Partition function of an Ising ferromagnet on a 3×5 cylinder

Spins σ = ±1 on sites a to o have H = −ΣJσσ′ over 27 bonds.
J = 1: ab, af, ak, bc, bg, bl, cd, ch, cm, de, di, dn, ej, eo, fg, fk, gh, gl, hi, hm, ij, in, jo, kl, lm, mn, no
Bound ln Z at kT = 3.

Bounds are rounded outwards (lower ones down, upper ones up), and the gaps between them come from the printed numbers.

As a trial state, keep only the tree ak, bl, cm, dn, eo, fk, gl, hm, in, jo, kl, lm, mn, no. Correlations multiply along it, with t = tanh(1/3) = 0.3215, so the other bonds' J⟨σσ⟩ are: ab via kl, t³; af via k, t²; bc via lm, t³; bg via l, t²; cd via mn, t³; ch via m, t²; de via no, t³; di via n, t²; ej via o, t²; fg via kl, t³; gh via lm, t³; hi via mn, t³; ij via no, t³. Gibbs–Bogoliubov adds (5t² + 8t³)/T to 15 ln 2 + 14 ln cosh(1/3), so ln Z ≥ 11.421. Retuning the tree's correlations gives 11.705, with hm moving most, to 0.66.

If a random tree contains each bond with probability ρ, then H is the mean of tree models with couplings J/ρ, and convexity bounds ln Z from above. With the two trees
af, ak, bg, ch, cm, de, dn, eo, gh, gl, hi, ij, kl, mn
ab, bc, bl, cd, di, ej, fg, fk, gl, hm, in, jo, lm, no
equally likely, ln Z ≤ 15 ln 2 + 13 ln cosh(2/3) + ln cosh(1/3) ≤ 13.150. Over all 910,803 spanning trees, ρ is the effective resistance: 38/87 on ch, cm, hm; about 0.44 on bg, bl, di, dn, gl, in; about 0.53 on af, ak, ej, eo, fk, jo; 311/551 on bc, cd, gh, hi, lm, mn; 321/551 on ab, de, fg, ij, kl, no. The unrounded values give 13.138.

Any n sites can hold Σρ ≤ n − 1, and within that limit the best ρ evens out |J|/ρ. The densest part is the whole graph, with Σ|J| = 27 for 14 tree bonds. So ln Z ≤ 15 ln 2 + 14 ln cosh(9/14) ≤ 13.111, whatever the signs.

Splitting Z by the relative signs of some spins merges them into one, which feels the sum of their fields. Each line bounds one branch's ln Z with its own best ρ, after any constant ΣJσσ′/T among the merged spins.
b = h: field a + 2c + 2g + i + l + m; 14 ln 2 + 4 ln cosh(3/4) + 9 ln cosh(2/3) ≤ 12.605
b = −h: field a − i + l − m; 14 ln 2 + 5 ln cosh(3/5) + 8 ln cosh(7/12) ≤ 11.846
b = h = l: field a + 2c + 3g + i + k + 2m; 1/3 + 13 ln 2 + ln cosh(1) + 2 ln cosh(5/6) + 9 ln cosh(2/3) ≤ 12.272
b = h = −l: field a + 2c + g + i − k; −1/3 + 13 ln 2 + ln cosh(2/3) + 7 ln cosh(13/21) + 4 ln cosh(7/12) ≤ 10.794
b = −h = l: field a + g − i + k; 1/3 + 13 ln 2 + 5 ln cosh(3/5) + 4 ln cosh(7/12) + 2 ln cosh(1/2) + ln cosh(1/3) ≤ 11.135
b = −h = −l: field a − g − i − k − 2m; −1/3 + 13 ln 2 + ln cosh(2/3) + 7 ln cosh(13/21) + 4 ln cosh(7/12) ≤ 10.794
The table sums Z over these branches and those of further splits, giving each its own retuned tree for the lower bound. The spins are picked greedily for the upper bound, in an untimed search. Gaps are relative to ln Z − 15 ln 2, which by enumeration is 1.862.
spins merged | ln Z ≥ | ln Z ≤ | gap | time
bh | 11.713 | 12.989 | 69% | 0.2 s
bhl | 11.879 | 12.847 | 52% | 0.3 s
bhlf | 11.939 | 12.688 | 40% | 0.4 s
bhlfd | 12.061 | 12.619 | 30% | 0.7 s
bhlfdm | 12.110 | 12.487 | 20% | 1 s
bhlfdmo | 12.196 | 12.427 | 12% | 2 s
bhlfdmoi | 12.240 | 12.318 | 4.2% | 2 s

Of five rings of 3 bonds, none is frustrated; of twelve rings of 4 bonds, none is frustrated. Enumeration gives the levels −27 (×2), −21 (×20), −19 (×30), −17 (×48), … and ln Z = 12.259. Bethe's choice ρ = 1 gives 11.870, which the bounds already show to be too low. At other temperatures, without branching, ln Z is bounded as follows.
T | tree ≥ | exact | reweighted ≤
12 | 10.44 | 10.49 | 10.58
6 | 10.62 | 10.81 | 11.11
3/2 | 18.87 | 18.98 | 19.73
3/4 | 36.69 | 36.70 | 36.78